Barta bounds for the 4fπ level of LiH³⁺ at R = 6

An electron in ℝ³ has H = −½Δ − 3/r_A − 1/r_B in atomic units, with A and B fixed 6 apart. With ξ = (r_A+r_B)/6 and η = (r_B−r_A)/6, 4fπ is ρe^(iφ)f(ξ)g(η), in cylindrical ρ and φ, where f has no node and g has 2 nodes. We enclose its energy E without any integral.

Bounds are rounded outwards (lower ones down, upper ones up). Gaps come from the printed bounds.

For E = −(1/18)p², 2r_Ar_B(H−E) acts on fg as the sum of
X = −(ξ²−1)∂² − 4ξ∂ + p²(ξ²−1) − 24ξ and Y = −(1−η²)∂² + 4η∂ + p²(1−η²) − 12η.
X's lowest eigenvalue α and Y's third β grow with p and cancel at 4fπ, so α + β ≥ 0 at some p proves E ≥ −(1/18)p². Barta's inequality, applied between the nodes, keeps them within the ranges of Xf/f and Yg/g for trial functions with the right numbers of nodes. These ratios have poles unless Xf and Yg vanish at the nodes.

From below, take p = 3.09, t = (ξ−1)/(ξ+1) in [0,1), and f = (ξ+1)^(1.89) e^(−3.09ξ)h(t). Then Xf/f has the term (6.18×3.89 − 24)ξ ≥ 0.0402, and the rest is −15.4602 − 5.4621t − [t(1−t)²h″ + (2 − 10.58t − 3.78t²)h′]/h. Put h = exp(∫v dt) with v = 0.46. That makes the rest
−16.3802 − 0.8069t + 2.162t² − 0.2116t³,
whose turning and end values are −16.3802 at t = 0, −16.4569 at 0.19 and −15.2367 at 1. Adding the ξ term's 0.0402, α ≥ −16.417.
Put g = (η−0.05)(η−0.75)exp(∫v dη) with v = ℓ + (η−0.05)(η−0.75)(−0.25 + 0.01η), where ℓ ≈ 1.4952 + 0.6731η has the least degree that makes Yg vanish at 0.05 and 0.75. Then Yg/g = 9.5481 − 12η − 9.5481η² − (1−η²)(3.0811 + 2.0796η + 0.0263η² − 0.4210η³ + 0.0840η⁴ − 0.0052η⁵ + 0.0001η⁶) + 4η(1.4858 + 0.8735η − 0.258η² + 0.01η³) − (−10.0604 − 8.0736η − 3.0524η² + 1.016η³ − 0.04η⁴), the last bracket coming from differentiating the factor (η−0.05)(η−0.75). That is
16.5275 − 0.0628η + 0.0530η² + 0.4526η³ + 0.0223η⁴ − 0.4158η⁵ + 0.0839η⁶ − 0.0052η⁷ + 0.0001η⁸,
whose turning and end values are 16.7180 at η = −1, 16.5251 at −0.64, 16.5402 at −0.28, 16.5205 at 0.18, 16.6583 at 0.95 and 16.6556 at 1. So β ≥ 16.520, α + β ≥ 0.103, and E ≥ −(1/18)(3.09)² ≥ −0.5305. Here and below, coefficients are shown rounded, but each step and value uses the exact ones.

From above, take p = 3.05, and f = (ξ+1)^(1.934) e^(−3.05ξ)h(t). Then Xf/f has the term (6.1×3.934 − 24)ξ ≤ −0.0026, and the rest is −15.6654 − 5.6744t − [t(1−t)²h″ + (2 − 10.332t − 3.868t²)h′]/h. Put h = exp(∫v dt) with v = 0.4. That makes the rest
−16.4654 − 1.7016t + 1.8672t² − 0.16t³,
whose turning and end values are −16.4654 at t = 0, −16.8697 at 0.49 and −16.4598 at 1. Adding the ξ term's −0.0026, α ≤ −16.462.
Put g = (η−0.046)(η−0.748)exp(∫v dη) with v = ℓ + (η−0.046)(η−0.748)(−0.249 − 0.017η), where ℓ ≈ 1.4869 + 0.6481η has the least degree that makes Yg vanish at 0.046 and 0.748. Then Yg/g = 9.3025 − 12η − 9.3025η² − (1−η²)(3.0306 + 2.0280η − 0.0329η² − 0.4484η³ + 0.0267η⁴ + 0.0080η⁵ + 0.0003η⁶) + 4η(1.4783 + 0.8452η − 0.2355η² − 0.017η³) − (−10.1013 − 7.9457η − 3.0559η² + 0.9690η³ + 0.068η⁴)
= 16.3732 − 0.1690η + 0.1978η² + 0.5654η³ − 0.1956η⁴ − 0.4564η⁵ + 0.0264η⁶ + 0.0080η⁷ + 0.0003η⁸,
whose turning and end values are 16.4541 at η = −1, 16.4199 at −0.82, 16.4389 at −0.49, 16.3508 at 0.23, 16.4332 at 0.79 and 16.3501 at 1. So β ≤ 16.455, α + β ≤ −0.007, and E ≤ −(1/18)(3.05)² ≤ −0.5168.

At p = 3.09, α's floor −16.417 becomes −20.89 without the coefficient 0.46. At p = 3.09, β's floor 16.520 becomes 15.03 with the node 0.05 at 0, 13.97 with the node 0.05 at 0.1, 9.29 with the node 0.75 at 0.7, 10.94 with the node 0.75 at 0.8, 14.88 without the coefficient −0.25 and 16.517 without the coefficient 0.01. Without (ξ+1)^(1.89), Xf/f would fall like −11.64ξ and give no bound.

Tuning p, the nodes and the polynomials in the two exponents, of the listed degrees in t and η, gives these bounds on E. It starts from a fit to the finite-difference results below. The slack is how far the floors lie under α and β at the true p.
degrees | lower | upper | gap/(−E) | slack under α, β | time
0, 2 | −0.655 | −0.480 | 33% | 5, 0.7 | 50 ms
0, 3 | −0.634 | −0.491 | 27% | 5, 0.02 | 60 ms
1, 4 | −0.5263 | −0.5176 | 1.7% | 0.02, 0.02 | 70 ms
1, 5 | −0.5259 | −0.5182 | 1.5% | 0.02, 0.004 | 70 ms
2, 6 | −0.52534 | −0.52513 | 0.040% | 0.004, 0.0005 | 70 ms
3, 8 | −0.525190 | −0.525176 | 0.0027% | 5×10⁻⁵, 2×10⁻⁵ | 0.1 s
4, 10 | −0.52518823 | −0.52518761 | 0.00012% | 1×10⁻⁵, 2×10⁻⁶ | 0.1 s

Finite differences, uncertified, give E ≈ −0.525188 and α = −β ≈ −16.50, with g vanishing at η ≈ 0.048 and 0.749.